A two-dimensional donor in a disc with a magnetic field: local-energy bounds

In effective atomic units, H = ½(−i∇ + A)² − 2/r acts in the 2D continuum region r < 1, with ψ = 0 at r = 1. The vector potential A_φ = r describes a uniform field B = 2. States go as e^(imφ). Bound E, the lowest level with m = 1, from both sides. Levels are counted within that sector.

Bounds, including intermediate ones, are rounded outwards (lower ones down, upper ones up). Gaps and shortfalls come from the printed numbers.

Here ½(m/r + A_φ)² = 0.5/r² + 1 + ½r². The terms 1 + ½r² are at least 1. Removing the wall at r = 1 lowers every level, to the Coulomb level n = 1 + 1/2 = 3/2, so E ≥ −2²/(2·1.5²) + 1 ≥ 0.1111. A share 0.35 of the kinetic energy holds −2/r above its level n = 3/2, −(8/9)/0.35. The other 0.65 sees the empty cavity, whose lowest level exceeds 7.34, so E ≥ 0.65·7.34 − (8/9)/0.35 + 1 ≥ 3.231. The tangent 2/r ≤ (3/8)/r² + 8/3 turns the empty cavity's Bessel order 1 into 1/2. That function's first positive zero exceeds 3.141, so E ≥ 3.141²/2 − 8/3 + 1 ≥ 3.266.

Put r = x and write the radial function as r f(x). On 0 < x < 1,
  Hf = [−x f″ − 3f′ − (4 − 2x − x³)f]/(2x).
The boundary condition is f(1) = 0. If f > 0 inside, E lies between the extremes of the local energy e = Hf/f (Barta). For e to stay finite, f needs f′(0) = −(4/3)f(0) (the cusp) and f″(1) = −3f′(1).

For f = a₀ + a₁x + a₂x² + a₃x³ that means 4a₀ + 3a₁ = 0, a₀ + a₁ + a₂ + a₃ = 0 and 3a₁ + 8a₂ + 15a₃ = 0, so f = 21 − 28x + 3x² + 4x³ = (1 − x)(21 − 7x − 4x²). Then e = (130 + 2x + 13x² − 7x³ − 4x⁴)/(42 − 14x − 8x²), which is least at x = 0 and greatest at x = 1, so 65/21 ≤ E ≤ 6.7.

Degree 4 allows:
  f = (1 − x)(24 − 8x − 11x² + 5x³) = 24 − 32x − 3x² + 16x³ − 5x⁴,
  f′ = −32 − 6x + 48x² − 20x³,
  f″ = −6 + 96x − 60x²,
  2x·Hf = 200x − 292x² + 74x³ + 20x⁴ − 13x⁵ + 16x⁶ − 5x⁷,
  e = (200 − 92x − 18x² + 2x³ − 11x⁴ + 5x⁵)/(48 − 16x − 22x² + 10x³).
Expand both polynomials in x^j(1 − x)^(5 − j):
j | numerator | denominator | ratio
0 | 200 | 48 | 4.167
1 | 908 | 224 | 4.054
2 | 1614 | 394 | 4.096
3 | 1396 | 328 | 4.256
4 | 571 | 130 | 4.392
5 | 86 | 20 | 4.300
The denominators are positive, so f has no other zero and e is a weighted mean of the ratios. Rows 1 and 4, rounded outwards, prove 4.053 ≤ E ≤ 4.393. Subdivision sharpens that to 4.110 ≤ E ≤ 4.327, with e least near x = 0.23.

Degree 6 does better:
  f = (1 − x)(39 − 13x − 18x² + 5x³ + 5x⁴ − 2x⁵) = 39 − 52x − 5x² + 23x³ − 7x⁵ + 2x⁶,
  f′ = −52 − 10x + 69x² − 35x⁴ + 12x⁵,
  f″ = −10 + 138x − 140x³ + 60x⁴,
  2x·Hf = 326x − 429x² − 63x³ + 239x⁴ − 73x⁵ + x⁶ + 4x⁷ − 7x⁸ + 2x⁹,
  e = (326 − 103x − 166x² + 73x³ + x⁵ + 5x⁶ − 2x⁷)/(78 − 26x − 36x² + 10x³ + 10x⁴ − 4x⁵).
Expand both polynomials in x^j(1 − x)^(7 − j):
j | numerator | denominator | ratio
0 | 326 | 78 | 4.1795
1 | 2179 | 520 | 4.1904
2 | 6062 | 1446 | 4.1923
3 | 9108 | 2170 | 4.1972
4 | 7982 | 1900 | 4.2011
5 | 4080 | 974 | 4.1889
6 | 1133 | 272 | 4.1654
7 | 134 | 32 | 4.1875
Rows 6 and 4 prove 4.1654 ≤ E ≤ 4.2011. Subdivision sharpens that to 4.1794 ≤ E ≤ 4.1944, with e least at x = 0.

The next level in the sector is Δ ≈ 16.2 higher. Polynomials fitted to flatten e about a numerical solution's energy, checked exactly, give:
degree | lower | upper | gap/Δ | seconds
5 | 4.14 | 4.25 | 0.0068 | 0.007
7 | 4.1906 | 4.1921 | 9.3e-5 | 0.01
9 | 4.191326 | 4.191341 | 9.3e-7 | 0.01

At E ≈ 4.1913 the eigenfunction's series begins 1 − 1.33x − 0.131x² + 0.602x³ − 0.0238x⁴ − 0.145x⁵, and f/39 begins 1 − 1.33x − 0.128x² + 0.590x³ − 0.179x⁵. The printed f of degree 6 has ⟨r⟩ ≈ 0.5152, against 0.5153 for the eigenfunction (both uncertified). Its bounds are 9.3e-4 Δ apart, while its mean energy is only 2.9e-8 Δ above E (from unrounded values). The comparison bounds fall short of the best upper bound by 0.25 Δ (free atom), 0.059 Δ (shared kinetic energy) and 0.057 Δ (inverse-square tangent).

The sector's lowest level of H + gr² is concave in g, with slope ⟨r²⟩. Local-energy bounds put it above 4.220854 at g = 0.1, above 4.161772 at g = −0.1 and below 4.191334 at g = 0. The two chords give 0.29520 ≤ ⟨r²⟩ ≤ 0.29562.